The bottom of a frustrated band on an infinite decorated chain of four sites per cell

The operator cᵢ† puts a particle on site i. H is the sum of h over all shifts of the site numbers by multiples of 4. Enclose the lowest one-particle energy E₀ for
  (a) h = (−c₁†c₃ − c₂†c₃ + 2c₃†c₄ + 2c₃†c₆ − c₃†c₇ + 2c₄†c₈ + h.c.) + c₂†c₂ − c₃†c₃ − c₄†c₄
  (b) h = (−c₁†c₃ − c₂†c₃ − c₃†c₄ + c₃†c₆ − c₃†c₇ + c₄†c₈ + h.c.) + c₁†c₁ + c₃†c₃ + c₄†c₄
  (c) h = (2c₁†c₃ + 2c₂†c₃ − 2c₃†c₄ + 2c₃†c₆ + 2c₃†c₇ − 2c₄†c₈ + h.c.) + 2c₁†c₁ − c₄†c₄
  (d) h = (−c₁†c₃ + c₂†c₃ − c₃†c₄ + 2c₃†c₆ + 2c₃†c₇ − c₄†c₈ + h.c.) + 2c₁†c₁ + 2c₂†c₂ + 2c₃†c₃

Bounds are rounded outwards (lower ones down, upper ones up). Percentages come from the rounded numbers as printed.

(a) For amplitudes that gain a phase z = exp(ik) per cell, H becomes
  [0, 0, −1, 0]
  [0, 1, −1 + 2z⁻¹, 0]
  [−1, −1 + 2z, −1 − z − z⁻¹, 2]
  [0, 0, 2, −1 + 2z + 2z⁻¹]
Making every hopping negative can only lower E₀, as replacing ψ by |ψ| shows. The least ratio Hψ/ψ of any positive ψ is then a lower bound (Barta). With all hoppings negative and z = 1, (1, 2, 5, 6) goes to (−5, −13, −34, −40), so E₀ ≥ −34/5 = −6.8.

With the true signs, and x = cos k in [−1, 1], the leading minors of H + 5.8 are
  5.8
  39.44
  −55.68x + 153.512 ≥ 97.832, least at x = 1
  −222.72x² + 346.784x + 579.0976 ≥ 9.5936, least at x = −1
The last is never negative and the others are positive, so by Sylvester's criterion E₀ ≥ −5.8. But det(H + 5.7) = −214.32x² + 325.346x + 525.4171 is −14.2489 at x = −1, so a level lies below −5.7.

Hence −5.8 ≤ E₀ ≤ −5.7, a gap of 1.8% of the upper bound's depth below the spectrum's mean (at −1/4). Numerically (uncertified) E₀ ≈ −5.7610, so the upper bound has 61% of the slack.

(b) Now H(z) is
  [1, 0, −1, 0]
  [0, 0, −1 + z⁻¹, 0]
  [−1, −1 + z, 1 − z − z⁻¹, −1]
  [0, 0, −1, 1 + z + z⁻¹]
With all hoppings negative and z = 1, (2, 4, 6, 3) goes to (−4, −12, −19, −9), so E₀ ≥ −19/6 ≥ −3.17.

With the true signs, the leading minors of H + 1.7 are
  2.7
  4.59
  −3.78x + 5.293 ≥ 1.513, least at x = 1
  −7.56x² + 0.38x + 9.7011 ≥ 1.7611, least at x = −1
So E₀ ≥ −1.7. But det(H + 1.6) = −6.24x² − 0.08x + 6.2816 is −0.0384 at x = 1, so a level lies below −1.6.

Hence −1.7 ≤ E₀ ≤ −1.6, a gap of 4.3% of the upper bound's depth below the spectrum's mean (at 3/4). Numerically E₀ ≈ −1.6017, so the lower bound has 98% of the slack.

(c) Now H(z) is
  [2, 0, 2, 0]
  [0, 0, 2 + 2z⁻¹, 0]
  [2, 2 + 2z, 2z + 2z⁻¹, −2]
  [0, 0, −2, −1 − 2z − 2z⁻¹]
With all hoppings negative and z = 1, (1, 2, 4, 3) goes to (−6, −16, −32, −23), so E₀ ≥ −8.

With the true signs, the leading minors of H + 5.7 are
  7.7
  43.89
  113.96x + 165.773 ≥ 51.813, least at x = −1
  −455.84x² − 127.48x + 603.5731 ≥ 20.2531, least at x = 1
So E₀ ≥ −5.7. But det(H + 5.6) = −437.76x² − 117.12x + 543.3856 is −11.4944 at x = 1, so a level lies below −5.6.

Hence −5.7 ≤ E₀ ≤ −5.6, a gap of 1.7% of the upper bound's depth below the spectrum's mean (at 1/4). Numerically E₀ ≈ −5.6374, so the lower bound has 63% of the slack.

(d) Now H(z) is
  [2, 0, −1, 0]
  [0, 2, 1 + 2z⁻¹, 0]
  [−1, 1 + 2z, 2 + 2z + 2z⁻¹, −1]
  [0, 0, −1, −z − z⁻¹]
With all hoppings negative and z = 1, (1, 3, 6, 3) goes to (−4, −12, −25, −12), so E₀ ≥ −25/6 ≥ −4.17.

With the true signs, the leading minors of H + 2.7 are
  4.7
  22.09
  69.56x + 75.623 ≥ 6.063, least at x = −1
  −139.12x² + 36.566x + 182.0921 ≥ 6.4061, least at x = −1
So E₀ ≥ −2.7. But det(H + 2.6) = −132.48x² + 32.752x + 160.1536 is −5.0784 at x = −1, so a level lies below −2.6.

Hence −2.7 ≤ E₀ ≤ −2.6, a gap of 2.4% of the upper bound's depth below the spectrum's mean (at 3/2). Numerically E₀ ≈ −2.6458, so the lower bound has 54% of the slack.